Ground-state phase diagram of the hard-core lattice gas on the chain

The infinite chain has a site at every integer x, and R is the distance between two sites. Each site has an occupation n = 0 or 1, and H = Σ V nᵢnⱼ − Σ μ nᵢ, counting each pair once, with couplings labelled by symmetry class. No two particles may form a pair of class 1, 2, 3, 4, 5 or 6.

class | R² | example | pairs per site
1 | 1 | 0 to 1 | 1
2 | 4 | 0 to 2 | 1
3 | 9 | 0 to 3 | 1
4 | 16 | −3 to 1 | 1
5 | 25 | −4 to 1 | 1
6 | 36 | −4 to 2 | 1
7 | 49 | −5 to 2 | 1
8 | 64 | −5 to 3 | 1
9 | 81 | −6 to 3 | 1

Bound the ground-state energy per site, E₀, for all real V₇, V₈, V₉ and μ.

With spatial averages θ = ⟨n⟩ and P = ⟨nᵢnⱼ⟩, the energy per site is E = −μθ + V₇P₇ + V₈P₈ + V₉P₉. An inequality that holds in every state of a small cluster can be averaged over all the cluster's symmetry images. That makes it a linear constraint on these moments in any configuration, periodic or not. Below, a, b, c, … are the values on a cluster's sites, in order, and brackets give the classes of their pairs.

On the straight row a at −7, b at 0, c at 1, d at 2 [bc, bd, cd excluded; ab in class 7; ac in 8; ad in 9], the integer N = b+c+d−a has ⟨N⟩ = 2θ and ⟨N²⟩ = 4θ − 2P₇ − 2P₈ − 2P₉, so N(N−1) ≥ 0 gives L₁ = θ − P₇ − P₈ − P₉ ≥ 0.
On the straight row a at −4, b at −3, c at −2, d at −1, e at 0, f at 1, g at 2, k at 3, l at 4, m at 5 [ab, ac, ad, ae, af, ag, bc, bd, be, bf, bg, bk, cd, ce, cf, cg, ck, cl, de, df, dg, dk, dl, dm, ef, eg, ek, el, em, fg, fk, fl, fm, gk, gl, gm, kl, km, lm excluded; ak, bl, cm in 7; al, bm in 8; am in 9], N = a+b+c+d+e+f+g+k+l+m has ⟨N⟩ = 10θ and ⟨N²⟩ = 10θ + 6P₇ + 4P₈ + 2P₉, so (N−1)(N−2) ≥ 0 gives L₂ = 1 − 10θ + 3P₇ + 2P₈ + P₉ ≥ 0.

These, with the obvious P₇ ≥ 0, P₈ ≥ 0 and P₉ ≥ 0, enclose a polytope with 5 vertices. As E is linear, its least value at a vertex bounds E₀ from below.

vertex | k with Lₖ = 0 | θ | P₇ | P₈ | P₉ | E
I | 1 | 0 | 0 | 0 | 0 | 0
II | 1, 2 | 1/7 | 1/7 | 0 | 0 | (V₇ − μ)/7
III | 1, 2 | 1/8 | 0 | 1/8 | 0 | (V₈ − μ)/8
IV | 1, 2 | 1/9 | 0 | 0 | 1/9 | (V₉ − μ)/9
V | 2 | 1/10 | 0 | 0 | 0 | −μ/10

Periodic structures realize these:
I: the empty lattice.
II: particles only where x ≡ 0 mod 7 (7-site cell).
III: particles only where x ≡ 0 mod 8 (8-site cell).
IV: particles only where x ≡ 0 mod 9 (9-site cell).
V: particles only where x ≡ 0 mod 10 (10-site cell).

As all 5 are realized, the bound is always exact. A realized vertex is a ground state wherever no adjacent vertex (in brackets) is lower, for example:
III: μ ≥ V₈ (I), 8V₇ ≥ 7V₈ + μ (II), 8V₉ + μ ≥ 9V₈ (IV), μ ≥ 5V₈ (V).
IV: μ ≥ V₉ (I), 9V₇ ≥ 7V₉ + 2μ (II), 9V₈ ≥ 8V₉ + μ (III), μ ≥ 10V₉ (V).
V: μ ≥ 0 (I), 10V₇ ≥ 3μ (II), 5V₈ ≥ μ (III), 10V₉ ≥ μ (IV).

The last table starts from the box in which each moment has its own range, and admits the Lₖ by cluster size. It counts the region's vertices and those that a structure realizes. The searches whose results were kept took 0.02 s, with candidate clusters and inequalities already listed.

inequalities | vertices | realized | relative volume
none | 16 | 1 | 121000
up to 4 sites | 5 | 1 | 5040
up to 10 sites | 5 | 5 | 1.00